First hole band in a continuum model of MoSe₂/WS₂ at 0°

Take a moiré period of 8.2 nm and a mass of 0.6 mₑ, rounded so that a wave p = (h, j), in reciprocal vectors 60° apart, costs 50|p|² = 50(h² + hj + j²) meV. Summing over g = (1, 0), (−1, 1), (0, −1), and with illustrative couplings, one valley's holes see −22 Σ cos(g·r + 55°). K is (1/3, 1/3). With bands E₁(k) ≤ E₂(k) ≤ …, bound the first one's width W and the gap Δ = min E₂ − max E₁.

Bounds not marked as approximate are rounded outwards (lower ones down, upper ones up), scaled squared distances up and margins down. Percentages and bounds on W and Δ come from the printed numbers.

The potential is at least −37.9, so H ≥ 50|p|² − 37.9. Using that on the waves beyond a cutoff, in the Schur complement, gives a lower matrix to set against Ritz's. At Γ and ±K, combine each wave with its turns by 120°, which takes (1, 0) to (−1, 1), and by 240°, weighted by 1, ωᵐ and ω²ᵐ, with ω = exp(2πi/3). H conserves this rotation index m, and the waves with |p|² ≤ 1/3 give these small matrices:

k | m | diagonal entry | lowest level ≤ | with more waves
Γ | 0 | 0 | 0 | [−9.50, −9.49]
Γ | 1 | – | – | [37.25, 37.26]
Γ | 2 | – | – | [37.25, 37.26]
K | 0 | 50/3 − 22 cos 55° ≈ 4.05 | 4.05 | [−0.17, −0.16]
K | 1 | 50/3 − 22 cos 175° ≈ 38.583 | 38.59 | [25.82, 25.83]
K | 2 | 50/3 − 22 cos 295° ≈ 7.37 | 7.37 | [4.28, 4.29]

Time reversal gives −K the levels of K, with m = 1 and 2 exchanged. In the whole zone |k| ≤ 1/√3, and one lower matrix serves for all levels below 29 if the omitted waves lie higher:

waves | omitted waves at least | upper − lower for E₁ and E₂ at the corners
13 | 50(√4 − 1/√3)² − 37.9 ≈ 63 | up to about 3.6
19 | 50(√7 − 1/√3)² − 37.9 ≈ 176 | up to about 0.049
37 | 50(√12 − 1/√3)² − 37.9 ≈ 379 | up to about 0.00012

The symmetry k → −k, the rotations and a mirror with complex conjugation leave 1/12 of the zone, a triangle with corners Γ = (0, 0), M = (1/2, 0) and K = (1/3, 1/3). Cut it into cells, and let μ ≤ E₁ be the lower matrix's least eigenvalue. For any point c, μ − 50|k − c|² is concave in k, so its least value at the corners bounds the whole cell. With rounded entries, four triangles give E₁ ≥ −9.55:

corners | μ there | c | 50 × squared distance to c | least difference
Γ, (1/4, 0), (1/12, 1/12) | −9.50, −7.03, −8.65 | (0.03, 0) | 0.05, 2.42, 0.72 | −9.55
(1/12, 1/12), (1/4, 0), (1/6, 1/6) | −8.65, −7.03, −6.23 | (1/12, 1/12) | 0, 1.05, 1.05 | −8.65
(1/6, 1/6), M, K | −6.23, −2.46, −0.17 | (0.18, 0.16) | 0.01, 3.84, 4.01 | −6.30
(1/4, 0), M, (1/6, 1/6) | −7.03, −2.46, −6.23 | (0.24, 0.02) | 0.02, 3.14, 0.81 | −7.05

From above, freeze each cell's lowest state at its centre. Its energy is convex in k, so the corners prove E₁ ≤ 1.63:

corners | frozen state's energy there
Γ, M, (1/6, 1/6) | −8.61, 0.87, −6.11
(1/6, 1/6), (1/3, 1/12), (1/4, 1/4) | −6.02, −3.95, −2.45
(1/4, 1/4), (1/3, 1/12), K | −2.52, −3.60, 1.63
(1/3, 1/12), M, K | −3.20, −1.91, 1.45

E₂ is bounded from below like E₁, after adding to the lower matrix a large multiple of the projector on the centre's lowest state, which has rank one. Conversely, E₁ ≤ −9.49071 at Γ, E₁ ≥ −0.16144 at K and E₂ ≤ 4.28707 at K, so Δ ≤ 4.44851 and W ≥ 9.32927. The slack is the distance to that, as a share of it. Now bisect the worst cell repeatedly, each half keeping its parent's bound if that is better. Here the corner values and distances aren't rounded.

triangles, at most | min E₁ ≥ | max E₁ ≤ | min E₂ ≥ | W ≤ | slack | time
4 | −9.53 | 1.63 | 3.08 | 11.16 | 20% | 75 ms
16 | −9.491 | −0.061 | 4.209 | 9.430 | 1.1% | 0.3 s
64 | −9.49073 | −0.16134 | 4.28704 | 9.32939 | 0.0013% | 1.1 s

So 9.32927 ≤ W ≤ 9.32939 and 4.44838 ≤ Δ ≤ 4.44851 meV. The band is isolated, with Δ/W ≥ 0.47, and has m = 0, 0 and 0 at Γ, K and −K.

As the amplitude varies from its 22 meV, these are the lowest state's m and the least margin by which it lies below the next:

amplitude | Γ | K | −K
2 | 0, by 48 | 0, by 0.31 | 0, by 0.31
6 | 0, by 44 | 0, by 1.0 | 0, by 1.0
20 | 0, by 37 | 0, by 3.9 | 0, by 3.9
60 | 0, by 32 | 0, by 15 | 0, by 15